Ground state of 18 particles with the Riesz repulsion 1/r² in a 2D Mexican-hat trap

18 identical classical particles move in 2 dimensions, each with the energy U = ρ⁴/4 − ρ² at distance ρ from the centre. Each of the 153 pairs adds v = 1/r², with r the straight-line distance. Enclose the lowest energy E₀ over all configurations.

Bounds, including the cost of any other n, are rounded outwards (lower ones down, upper ones up). Gaps come from the printed bounds.

The tangent in r² at r = 2.49 gives v ≥ 0.32257 − 0.026014r² (rounded outwards). As Σ_pairs r² ≤ 18 Σρ², each particle is left with U − 0.468252ρ² ≥ −2.1558, and E₀ ≥ 10.5. A regular 18-gon at ρ = 1.96 has the distances 0.681, 1.341, 1.96, 2.52, 3.003, 3.395, 3.684, 3.86, 3.92. Unrounded, they give v = 2.16, 0.556, 0.260, 0.158, 0.111, 0.0868, 0.0737, 0.0671, 0.0651, with U = −0.1521, so E₀ ≤ 60.4.

The best of 600 numerical descents (one mirror line), with its particles grouped by ρ, and with distances and energies from the unrounded positions:
particles | ρ | azimuths φ (°) | nearest r | ΣU | Σv within
5 | 1.02 | 33 105 177 249 321 | 1.03 to 1.05 | −3.8551 | 4.7941
13 | 1.94 to 2.05 | 0 28 56 83 111 139 166 194 221 249 277 304 333 | 0.93 to 0.97 | 0.0047 | 22.7239
Pairs between rows add 21.9085. The total, verified and rounded up, gives E₀ ≤ 45.577.

Let K(x, x′) = Σ_m K_m(ρ, ρ′) cos m(φ − φ′). If each K_m is a positive semidefinite form in a few functions of ρ, then Σ_ij K, with i = j included, is a sum of squares. Subtracting it and sharing the one-body terms among the pairs gives E₀ ≥ 153 min [v − 2K(x, x′) + W(x) + W(x′)] with W = [U − K(x, x)]/17. With functions adapted to the trial configuration above, a semidefinite program picks K at sampled positions, and the minimum is then bounded rigorously on small cells, and far out by the growth of U. Its dual, the relaxed optimum, is a pair distribution that no configuration need have. The table gives its (uncertified) particle count and mean ρ in zones cut midway between the rows above. Gaps are relative to 18a|v′(a)| = 40.4, with a = 0.944 the median nearest distance.
functions for m = 0, 1, … | relaxed optimum | lower bound | gap | seconds
3 2 1 1 | 0.03 at 0.79, 17.97 at 1.83 | 28.4 | 43% | 6.0
4 2 2 2 1 1 1 | 1.86 at 0.73, 16.14 at 1.84 | 37.83 | 19% | 8.3
5 4 3 3 2 2 2 1 1 1 | 3.73 at 0.9, 14.27 at 1.95 | 44.01 | 3.9% | 9.3
7 6 5 5 4 4 3 3 2 2 2 1 1 1 | 5.34 at 1.06, 12.66 at 2.01 | 45.461 | 0.29% | 16
9 8 7 7 6 6 5 5 5 4 4 3 3 2 2 2 2 1 1 1 | 5.31 at 1.05, 12.69 at 2.01 | 45.498 | 0.20% | 36

A harmonic costs nothing on a thin ring where its own sum vanishes. On the trial's largest row, the unrounded angles give Σ_ij cos m(φ − φ′) = 2×10⁻⁹, 2×10⁻⁵, 0.0004, 0, 0.02, 1×10⁻⁸, 2×10⁻⁷, 0.06, 1×10⁻⁹, 0.004, 0.0007, 2×10⁻⁷, 168.69, 7×10⁻⁷ for m = 1 to 14. Of the best kernel's gap of 0.079 (with shares from unrounded values), 21% is the trial's Σ_ij K, led by m = 0 (16%). Passing from sampled positions to whole cells loses 61%, and the rest is pairs above the minimum.

The number n of particles with ρ < 1.5 is 5 in the trial and 5.31 in the best kernel's relaxed optimum. Once n is fixed, pairs with two, one or no particles there can have separate minima. For n = 5 a new kernel gives 10 × 0.268967 + 65 × 0.294111 + 78 × 0.304081 ≥ 45.525. One more kernel is made for n = 0 to 4 together and one for n = 6 to 18 together (98 s in all), and each n takes the best bound from any kernel, the earlier ones included:
n | E, at least
0 to 2 | 46.744
3 | 46.348
4 | 45.925
5 | 45.525
6 | 45.625
7 | 45.991
8 to 18 | 46.366
Every ground state thus has n = 5, and any other n costs at least 0.048 more. In all, 45.525 ≤ E₀ ≤ 45.577, a gap of 0.13% against the tangent's 87%.